Six particles with a power-law potential in two dimensions: the lowest level of each permutation symmetry

Six particles of equal mass move in the two-dimensional continuum at zero total momentum, with H = Σpᵢ²/2m + Σv(rᵢⱼ) over 15 pairs and v(r) = r³. Units are ħ = m = 1. Functions of their positions are sorted by Young diagrams, from the symmetric [6] to the antisymmetric [1,1,1,1,1,1]. Bound the bottom E of the spectrum for each diagram. Which orderings follow?

Bounds and ranges are rounded outwards (lower ends down, upper ends up). Gaps come from the printed numbers.

Pairs. At zero total momentum H is the sum over pairs of ap² + v with a = 2/6 (Hall–Post), so an even pair is above that operator's lowest even level, and an odd pair above its lowest odd one. These are at least 1.131 and 2.477. On average, even pairs outnumber odd ones by the diagram's content, Σ(column − row).
Stars. H is also half the sum, over each choice of a central particle, of the others moving independently around it in ap² + v with a = 1/5 (Lévy-Leblond). They must fill its levels as if each column of the diagram were one kind of fermion. Let Fₙ be the sum of the lowest n states; labels such as 1p count the levels within a partial wave. A column of length n then contributes [(6 − n)Fₙ + nFₙ₋₁]/2. The lowest states are at or above 0.832 (1s), 1.823 (1p ×2) and 2.911 (1d ×2).
diagram | content | even, odd pairs | pairs: E ≥
[6] | 15 | 15, 0 | 16.96
[5,1] | 9 | 12, 3 | 21.00
[4,2] | 5 | 10, 5 | 23.69
[4,1,1] | 3 | 9, 6 | 25.04
[3,3] | 3 | 9, 6 | 25.04
[3,2,1] | 0 | 7.5, 7.5 | 27.06
[3,1,1,1] | −3 | 6, 9 | 29.07
[2,2,2] | −3 | 6, 9 | 29.07
[2,2,1,1] | −5 | 5, 10 | 30.42
[2,1,1,1,1] | −9 | 3, 12 | 33.11
[1,1,1,1,1,1] | −15 | 0, 15 | 37.15
Stars beat pairs for none of these; for [1,1,1,1,1,1] they give 3 F₅ ≥ 30.90.

Upper bounds come from one determinant for each column, a product that has exactly that symmetry because the columns fill nested sets of oscillator orbitals, the lowest being exp(−r²/2s), filled in the order x, y, xx, xy, …. With Q quanta, their internal kinetic energy is (Q + 5)/2s, and their potential energy is a sum of Talmi integrals Iₖ, the means of v in the densities r²ᵏ exp(−r²/2s). As v is convex in r², any tangent α + λr² lies below it, and that solvable problem bounds E from the same side (envelope theory). The gap to the best lower bound is relative to the trial state's kinetic energy.
diagram | Q | ⟨V⟩ | s | E ≤ | envelope: E ≥ | gap
[6] | 0 | 15I₀ | 0.244 | 17.05 | 15.20 | 0.88%
[5,1] | 1 | 12I₀ + 3I₁ | 0.237 | 21.12 | 18.92 | 0.95%
[4,2] | 2 | (39/4)I₀ + (9/2)I₁ + (3/4)I₂ | 0.231 | 25.29 | 22.77 | 11%
[4,1,1] | 2 | 9I₀ + 6I₁ | 0.232 | 25.18 | 22.77 | 0.93%
[3,3] | 3 | (33/4)I₀ + (9/2)I₁ + (9/4)I₂ | 0.226 | 29.56 | 26.73 | 16%
[3,2,1] | 3 | 7I₀ + 7I₁ + I₂ | 0.227 | 29.37 | 26.73 | 13%
[3,1,1,1] | 4 | (23/4)I₀ + (35/4)I₁ − (7/4)I₂ + (9/4)I₃ | 0.221 | 33.94 | 30.79 | 15%
[2,2,2] | 4 | 5I₀ + 8I₁ + 2I₂ | 0.224 | 33.55 | 30.79 | 14%
[2,2,1,1] | 5 | (69/16)I₀ + (153/16)I₁ − (33/16)I₂ + (51/16)I₃ | 0.218 | 38.29 | 34.94 | 15%
[2,1,1,1,1] | 6 | (21/8)I₀ + (93/8)I₁ − (33/8)I₂ + (39/8)I₃ | 0.215 | 42.69 | 39.17 | 14%
[1,1,1,1,1,1] | 8 | 15I₁ − 9I₂ + 9I₃ | 0.21 | 51.65 | 47.87 | 12%

What follows. The bounds order 52 of the 55 pairs of diagrams, through chains of these steps: [6] is below [5,1]; [5,1] is below [4,2] and [4,1,1]; [4,2] and [4,1,1] are below [3,3] and [3,2,1]; [3,3] and [3,2,1] are below [3,1,1,1] and [2,2,2]; [3,1,1,1] and [2,2,2] are below [2,2,1,1]; [2,2,1,1] is below [2,1,1,1,1]; and more. Among them is [4,1,1] < [3,3], where neither diagram comes from the other by moving boxes downwards. The step from [6] to [5,1] costs between 3.95 and 4.16.